Density-matrix bounds for SiCl⁺ as its bond stretches, (10e, 8o)

The bond length is set to r = 1.7, 1.97, 2.4, 2.9, 3.3 and 3.9 Å. At each point H is the Coulomb Hamiltonian of 10 electrons in the 8 natural orbitals of a ¹A₁ CASSCF/cc-pVDZ solution, with 10 inner orbitals (6 a₁, 2 b₁, 2 b₂) kept full. This finite model is defined by its integrals in double precision, and its lower bounds say nothing about the continuum.

Orbitals at 1.97 Å (C2v labels; main atomic weights; outer means beyond the valence shells):
1 (a₁): σ; Si 3s 65%, Cl 3s 33%
2 (a₁): nonbonding σ; Cl 3s 48%, Si 3p 25%
3 (b₁), 4 (b₂): Cl 3pπ
5 (a₁): σ; Cl 3p 74%, Cl 3s 11%
6 (b₁), 7 (b₂): partly outer π
8 (a₁): partly outer σ

E(r) is H's lowest singlet eigenvalue, in millihartree (mEh) from −748.162 hartree. The correlation energy will mean its depth below the restricted Hartree–Fock solution of H that is reached from Φ, the closed-shell determinant of these orbitals with most weight in that state. How do the lower bounds hold up along this path, and do MP2 or coupled cluster fall below them?

Energy bounds are rounded outwards (lower ones down, upper ones up), and MP2, CCSD and CCSD(T) energies towards E. The bounds' gaps, and the percentages that follow, come from the printed numbers.

⟨H⟩ is linear in the one- and two-electron density matrices (the moments), so its minimum under conditions that every state obeys is a lower bound, here certified in interval arithmetic. The minimizing moments are called the optimum. With annihilators a, occupations n = a†a and their total N, ⟨B†B⟩ ≥ 0 for any linear combination B of monomials aa (D), a†a† (Q) or a†a (G). For aaa (T1) or a†aa (T2), the three-electron terms cancel in ⟨B†B + BB†⟩ ≥ 0. The moments are spin-invariant, and obey the sum rules ⟨X(N − 10)⟩ = ⟨XS_z⟩ = 0 for X = 1 or a†a.

Full CI gives the trial state Ψ (¹A₁), which is numerically exact, so the gaps below are the lower bounds' own slack.
r | natural occupations | weight of Φ | correlation energy | E ≤
1.7 Å | 2.00 2.00 1.98 1.98 1.97 0.02 0.02 0.02 | 0.97 | 59.1 | −3.746
1.97 Å | 2.00 2.00 1.98 1.98 1.97 0.02 0.02 0.02 | 0.96 | 60.9 | −61.055
2.4 Å | 2.00 1.96 1.96 1.96 1.94 0.06 0.06 0.06 | 0.92 | 69.9 | −18.088
2.9 Å | 2.00 1.94 1.93 1.93 1.85 0.16 0.10 0.10 | 0.83 | 87.3 | 49.563
3.3 Å | 2.00 1.93 1.85 1.85 1.71 0.30 0.17 0.17 | 0.64 | 108 | 82.408
3.9 Å | 2.00 2.00 2.00 1.93 1.06 0.94 0.04 0.04 | 0.51 | 183 | 96.605

Lower bounds, with each gap as a share of the correlation energy:
r | DQ | DQG | DQG+T1 | DQG+T1+T2
1.7 Å | −251 (418%) | −8.94 (8.8%) | −5.640 (3.2%) | −3.847 (0.17%)
1.97 Å | −326 (435%) | −65.87 (7.9%) | −63.31 (3.7%) | −61.188 (0.22%)
2.4 Å | −340 (461%) | −25.00 (9.9%) | −22.08 (5.7%) | −18.607 (0.74%)
2.9 Å | −380 (492%) | 41.26 (9.5%) | 43.85 (6.5%) | 48.930 (0.73%)
3.3 Å | −414 (460%) | 74.74 (7.1%) | 76.79 (5.2%) | 81.934 (0.44%)
3.9 Å | −369 (254%) | 90.52 (3.3%) | 93.44 (1.7%) | 96.585 (0.011%)
mean seconds | 0.2 | 0.3 | 0.7 | 3.8

Next is the DQG optimum, uncertified. An eigenvalue is the least value of a condition's mean square over B with coefficients of norm 1 (– if above −10⁻⁵). At 3.9 Å another singlet is so close that the optimum may resemble a mixture of states.
r | DQG gap | largest difference from Ψ's occupations | T1 eigenvalue | T2 eigenvalue | gap closed by T1
1.7 Å | 5.194 | 0.0031 | −0.0043 | −0.0066 | 64%
1.97 Å | 4.815 | 0.0039 | −0.0047 | −0.0070 | 53%
2.4 Å | 6.912 | 0.017 | −0.011 | −0.019 | 42%
2.9 Å | 8.303 | 0.030 | −0.017 | −0.029 | 31%
3.3 Å | 7.668 | 0.045 | −0.019 | −0.026 | 27%
3.9 Å | 6.085 | 0.023 | −0.013 | −0.026 | 48%

At 1.97 Å, Ψ has the leading weights |22222000⟩ 0.965, |22121101⟩ 0.0063, |22211011⟩ 0.0063 (digits are occupations of that point's natural orbitals, in order). The DQG optimum violates T1, for example on orbitals 5 [σ], 6, 7 [partly outer π] and 8 [partly outer σ]. Take B₁ = a₈↑a₆↓a₆↑, B₂ = a₈↑a₇↓a₇↑ and B₃ = a₈↑a₅↓a₅↑ (braces are anticommutators).
rounded mean of | Ψ | DQG
{B₁†, B₁} = n₆↑n₆↓n₈↑ + (1−n₆↑)(1−n₆↓)(1−n₈↑) = 1 − n₆↑ − n₆↓ − n₈↑ + n₆↑n₆↓ + n₆↑n₈↑ + n₆↓n₈↑ | 0.9738 | 0.9765
{B₂†, B₂} = n₇↑n₇↓n₈↑ + (1−n₇↑)(1−n₇↓)(1−n₈↑) | 0.9738 | 0.9765
{B₃†, B₃} = n₅↑n₅↓n₈↑ + (1−n₅↑)(1−n₅↓)(1−n₈↑) | 0.0048 | 0.0035
{B₁†, B₂} = [n₈↑ + (1−n₈↑)]a†₆↑a†₆↓a₇↓a₇↑ = a†₆↑a†₆↓a₇↓a₇↑ | 0.0030 | 0.0017
{B₁†, B₃} = [n₈↑ + (1−n₈↑)]a†₆↑a†₆↓a₅↓a₅↑ = a†₆↑a†₆↓a₅↓a₅↑ | −0.0417 | −0.0533
{B₂†, B₃} = [n₈↑ + (1−n₈↑)]a†₇↑a†₇↓a₅↓a₅↑ = a†₇↑a†₇↓a₅↓a₅↑ | −0.0417 | −0.0533
For B = B₁ + B₂ + 14B₃, the last column gives ⟨B†B + BB†⟩ = 0.9765 + 0.9765 + 196×0.0035 + 2×0.0017 − 28×0.0533 − 28×0.0533 = −0.3424, against 0.5592 in Ψ. Alone, this 3×3 block gives E ≥ −65.63, closing 5.0% of the gap.

That optimum also violates T2, for example on orbitals 3 [Cl 3pπ], 5 [σ] and 6 [partly outer π]. Take B₁ = a†₆↓a₅↓a₃↑ and B₂ = a†₅↑a₆↑a₃↑.
rounded mean of | Ψ | DQG
{B₁†, B₁} = n₃↑n₅↓(1−n₆↓) + (1−n₃↑)(1−n₅↓)n₆↓ = n₆↓ + n₃↑n₅↓ − n₃↑n₆↓ − n₅↓n₆↓ | 0.9728 | 0.9756
{B₂†, B₂} = n₃↑(1−n₅↑)n₆↑ + (1−n₃↑)n₅↑(1−n₆↑) | 0.0024 | 0.0014
{B₁†, B₂} = [n₃↑ + (1−n₃↑)]a†₅↑a†₅↓a₆↓a₆↑ = a†₅↑a†₅↓a₆↓a₆↑ | −0.0417 | −0.0533
In the last column the cross term's size exceeds the Cauchy–Schwarz limit √(0.9756×0.0014) = 0.0370. For B = B₁ + 13B₂, ⟨B†B + BB†⟩ = 0.9756 + 169×0.0014 − 26×0.0533 = −0.1736, against 0.2942 in Ψ. Alone, this 2×2 block gives E ≥ −65.73, closing 2.9% of the gap.

At 2.9 Å, where the DQG gap is largest in mEh, Ψ has the leading weights |22222000⟩ 0.828, |22211101⟩ 0.029, |22121110⟩ 0.029. The DQG optimum violates T2, for example on orbitals 2 [Si 3sσ], 5 [σ] and 6 [σ*]. Take B₁ = n₂↑a₅↑, B₂ = n₂↓a₅↑ and B₃ = a†₂↓a₆↓a₂↑.
rounded mean of | Ψ | DQG
{B₁†, B₁} = n₂↑n₅↑ + n₂↑(1−n₅↑) = n₂↑ | 0.9703 | 0.9596
{B₂†, B₂} = n₂↓n₅↑ + n₂↓(1−n₅↑) | 0.9703 | 0.9596
{B₃†, B₃} = n₂↑(1−n₂↓)n₆↓ + (1−n₂↑)n₂↓(1−n₆↓) | 0.0031 | −0.0013
{B₁†, B₂} = n₂↑n₂↓n₅↑ + n₂↑n₂↓(1−n₅↑) = n₂↑n₂↓ | 0.9675 | 0.9568
{B₁†, B₃} = −a†₂↓a₆↓a₂↑a†₂↑a†₅↑a₂↑ = a†₂↓a†₅↑a₆↓a₂↑ | 0.0005 | −0.0048
{B₂†, B₃} = −a†₂↓a†₅↑a₂↓a†₂↓a₆↓a₂↑ = −a†₂↓a†₅↑a₆↓a₂↑ | −0.0005 | 0.0048
The last column's −0.0013 for B₃ is already impossible, and the cross terms make it worse. For B = B₁ − B₂ + B₃, ⟨B†B + BB†⟩ = 0.9596 + 0.9596 − 0.0013 − 2×0.9568 − 2×0.0048 − 2×0.0048 = −0.0149, against 0.0107 in Ψ. Alone, this 3×3 block gives E ≥ 41.66, closing 4.8% of the gap.

That optimum also violates T1, for example on orbitals 2 [Si 3sσ], 5 [σ] and 6 [σ*]. For B = a₆↑a₅↑a₂↑, {B†, B} = n₂↑n₅↑n₆↑ + (1−n₂↑)(1−n₅↑)(1−n₆↑) = 1 − n₂↑ − n₅↑ − n₆↑ + n₂↑n₅↑ + n₂↑n₆↑ + n₅↑n₆↑ has the mean 0.001 in Ψ, but −0.003 in that optimum. Alone, this inequality gives E ≥ 41.29, closing 0.4% of the gap.

At 3.9 Å, Ψ has the leading weights |22222000⟩ 0.506, |22220200⟩ 0.453, |22202020⟩ 0.0099. The DQG optimum violates T2, for example on orbitals 4 [Si 3sσ], 5 [π], 6 [π*] and 8 [Si 3pσ]. Take B₁ = a†₄↓a₈↓a₅↑ and B₂ = a†₄↓a₆↓a₄↑.
rounded mean of | Ψ | DQG
{B₁†, B₁} = (1−n₄↓)n₅↑n₈↓ + n₄↓(1−n₅↑)(1−n₈↓) = n₄↓ − n₄↓n₅↑ − n₄↓n₈↓ + n₅↑n₈↓ | 0.462 | 0.451
{B₂†, B₂} = n₄↑(1−n₄↓)n₆↓ + (1−n₄↑)n₄↓(1−n₆↓) | 0.006 | 0.002
{B₁†, B₂} = [(1−n₄↓) + n₄↓]a†₅↑a†₈↓a₆↓a₄↑ = a†₅↑a†₈↓a₆↓a₄↑ | 0.037 | 0.062
In the last column the cross term's size exceeds the Cauchy–Schwarz limit √(0.451×0.002) = 0.030. For B = B₁ − 5B₂, ⟨B†B + BB†⟩ = 0.451 + 25×0.002 − 10×0.062 = −0.119, against 0.242 in Ψ. Alone, this 2×2 block, the better of two tried, gives E ≥ 90.98, closing 7.6% of the gap.

MP2, CCSD (iterated from the CISD amplitudes) and CCSD(T) are floating-point values for the same H, on the restricted Hartree–Fock solution that Φ relaxes to. A value below a lower bound is marked with the first rung that shows it. Unmarked values lie above E.
r | HOMO–LUMO gap (hartree) | MP2 | CCSD | CCSD(T)
1.7 Å | 0.84 | 3.5 | −3.24 | −3.583
1.97 Å | 0.81 | −55.4 | −60.39 | −60.860
2.4 Å | 0.46 | −1.2 | −11.1 | −17.44
2.9 Å | 0.34 | 84.6 | 62.6 | 55.8
3.3 Å | 0.28 | 133.5 | 93.3 | 91.7
3.9 Å | 0.14 | 160.9 | 96.25 < DQG+T1+T2 | 95.60 < DQG+T1+T2
CCSD is below this H's exact energy at 3.9 Å, by at least 96.585 − 96.25 = 0.335 mEh (0.18% of the correlation energy). CCSD(T) is below this H's exact energy at 3.9 Å, by at least 96.585 − 95.60 = 0.985 mEh (0.54% of the correlation energy).

One point's lower bound and another's upper bound enclose E(3.9 Å) − E(1.97 Å), which the trial energies put at 157.66.
conditions | at least | at most | width over that
DQG | 90.52 − (−61.055) = 151.575 | 96.605 − (−65.87) = 162.475 | 6.9%
DQG+T1 | 93.44 − (−61.055) = 154.495 | 96.605 − (−63.31) = 159.915 | 3.4%
DQG+T1+T2 | 96.585 − (−61.055) = 157.64 | 96.605 − (−61.188) = 157.793 | 0.097%
DQG proves that 1.97 Å is the lowest of these points in this orbital space, whereas DQ cannot rule out 1.7 Å, 2.4 Å, 2.9 Å, 3.3 Å or 3.9 Å.